A moment hierarchy for Fe₁₂ as a centred wheel with 11 spokes

All 12 sites are Fe³⁺ (s = 5/2). H = Σ J Sᵢ·Sⱼ over 22 bonds (model values, cm⁻¹):
J = 40 on the path 1–2–…–12, 1–11, 1–12, 2–12, 3–12, 4–12, 5–12, 6–12, 7–12, 8–12, 9–12, 10–12
It has 2.2×10⁹ states and 22 site symmetries. Enclose its ground-state energy E₀.

Bounds, including those in the coupled state's steps, are rounded outwards (lower ones down, upper ones up). Gaps and percentages come from the printed bounds.

Luttinger–Tisza. As a matrix, J + diag(μ) ⪰ 0 for μ = 76.8 on {1…11} and 112.3 on {12}. Then H + ½Σ μSᵢ² is a sum of squares, and E₀ ≥ −½Σ μ s(s+1) = −½(11×76.8×8.75 + 112.3×8.75) ≥ −4187.4. With s² instead, unentangled states have ⟨H⟩ ≥ −2991.0.

Or split H into solvable pieces and their symmetry images, and add up the minima. S(A) sums the spins on the sites A:
  10 S₁·S(2,11) ≥ −10×(5/2)×(5 + 1) = −150 [11 images]
  10 S(1,2,12)² ≥ 10×(1/2)×(3/2) = 7.5 [11 images]
Pairs in several pieces get their full J: 20 + 2×10 = 40 on 1–2; 2×20 = 40 on 1–12 (and pairs equivalent by symmetry). Subtract the squares' s(s+1) terms, 330×8.75 = 2887.5. So E₀ ≥ −11×150 + 11×7.5 − 2887.5 = −4455.

From above, couple spins of sizes a and b to c (a ⊗ b → c), step by step. In a coupled state Sᵢ acts as gᵢS(A) (projection theorem), with g = 1 at first. Joining A to B adds the energy K times the product S(A)·S(B), where K = Σ J gᵢgⱼ over the bonds between them:
  Align S(3,12) to 5: g = 1/2, inner bonds 40×6.25 = 250.
  Align S(4,6) to 5: g = 1/2.
  Align S(7,9) to 5: g = 1/2.
  S(4,6) with S₅, 5 ⊗ 5/2 → 5/2: product (8.75 − 30 − 8.75)/2 = −15, K = 2×40×(1/2) = 40, energy −600; g scales by (30 − 15)/8.75 = 12/7 and −5/7.
  S(3,12) with S(4,5,6), 5 ⊗ 5/2 → 5/2: product (8.75 − 30 − 8.75)/2 = −15, K = 3×40×(1/2)×(6/7) + 40×(−5/7)×(1/2) = 260/7, energy −3900/7; g scales by (30 − 15)/8.75 = 12/7 and −5/7.
  S(7,9) with S₈, 5 ⊗ 5/2 → 5/2: product (8.75 − 30 − 8.75)/2 = −15, K = 2×40×(1/2) = 40, energy −600; g scales by (30 − 15)/8.75 = 12/7 and −5/7.
  S₁ with S(3,4,5,6,12), 5/2 ⊗ 5/2 → 5: product (30 − 8.75 − 8.75)/2 = 6.25, K = 40×(6/7) = 240/7, energy 1500/7; g scales by 1/2 and 1/2.
  S(7,8,9) with S₁₁, 5/2 ⊗ 5/2 → 5: product (30 − 8.75 − 8.75)/2 = 6.25, K = 0, energy 0; g scales by 1/2 and 1/2.
  S(7,8,9,11) with S₁₀, 5 ⊗ 5/2 → 5/2: product (8.75 − 30 − 8.75)/2 = −15, K = 40×(3/7) + 40×(1/2) = 260/7, energy −3900/7; g scales by (30 − 15)/8.75 = 12/7 and −5/7.
  S₂ with S(7…11), 5/2 ⊗ 5/2 → 5: product (30 − 8.75 − 8.75)/2 = 6.25, K = 0, energy 0; g scales by 1/2 and 1/2.
  S(1,3,4,5,6,12) with S(2,7…11), 5 ⊗ 5 → 0: product (0 − 30 − 30)/2 = −30, K > 39.787, energy < −1193.6.
So E₀ ≤ 250 − 2×600 − 2×3900/7 + 1500/7 − 1193.6 = −3043.6, with S = 0.

Matrix-product states of spin 3 keeping 10, 30, 100 and 300 multiplets (12 s) certify E₀ ≤ −3284.1, −3412.1, −3439.1 and −3440.5. From below, minimize ⟨H⟩ over moments that obey ⟨O†O⟩ ≥ 0 for O in a growing span of operators, and two commutator conditions that any ground state meets. Quadratics are Sᵢ·Sⱼ, Sᵢ×Sⱼ and the symmetric traceless tensors SᵢᵃSⱼᵇ (also with i = j). Gaps are relative to the best trial energy, −3440.5:
  the identity and the 12 spins, which is Luttinger–Tisza with the best μ (6 moments, <0.1 s): E₀ ≥ −4185.3, gap 22%
  + quadratics on the 22 bonds (53 moments, <0.1 s): E₀ ≥ −3606.2, gap 4.8%
  + quadratics on all 66 pairs (132 moments, 0.1 s): E₀ ≥ −3515.1, gap 2.2%
  + ⟨[H, Sᵢ·Sⱼ×Sₖ]⟩ = 0 (132 moments, 0.1 s): E₀ ≥ −3514.8, gap 2.2%
  + ⟨[O†, [H, O]]⟩ ≥ 0 (132 moments, 0.3 s): E₀ ≥ −3503.8, gap 1.8%
  + Sᵢ(Sⱼ·Sₖ) and Sᵢ·Sⱼ×Sₖ on connected sites (743 moments, 1 s): E₀ ≥ −3466.9, gap 0.77%
So −288.91 ≤ E₀/12 ≤ −286.70. Entanglement gains at least −2991 + 3440.5 = 449.5 cm⁻¹, and the enclosure's width, 26.4, is 5.9% of that.

The quadratics gain 670.2 in reaching −3515.1. That bound falls to −3610.6 (14% of the gain lost) without Sᵢ·Sⱼ, falls to −4070.9 (83% of the gain lost) without Sᵢ×Sⱼ and falls to −3515.7 (under 1% of the gain lost) without the tensors.

Uncertified mean ⟨Sᵢ·Sⱼ⟩ in the last relaxation (trial state in brackets):
  distance 1: −6.31 (−6.34) on 11 pairs like 1–2, −1.57 (−1.48) on 11 pairs like 1–12
  distance 2: 4.98 (4.93) on 11 pairs like 1–3, −3.15 (−3.18) on 11 pairs like 1–4, 2.38 (2.31) on 11 pairs like 1–5, −0.42 (−0.46) on 11 pairs like 1–6
The pieces' gap of 29% arises as the trial state's unrounded correlations give 10 S₁·S(2,11) ≈ −127 against −150 and 10 S(1,2,12)² ≈ 77 against 7.5.

With ⟨H⟩ at most the trial energy, quadratics and commutators certify that in any ground state ⟨Sᵢ·Sⱼ⟩, averaged over the 11 pairs like 1–12, is in [−2.28, −0.98], out of [−8.75, 6.25]. Likewise 1.5 ≤ S(S+1) ≤ 49.2, so the total spin is between 1 and 6.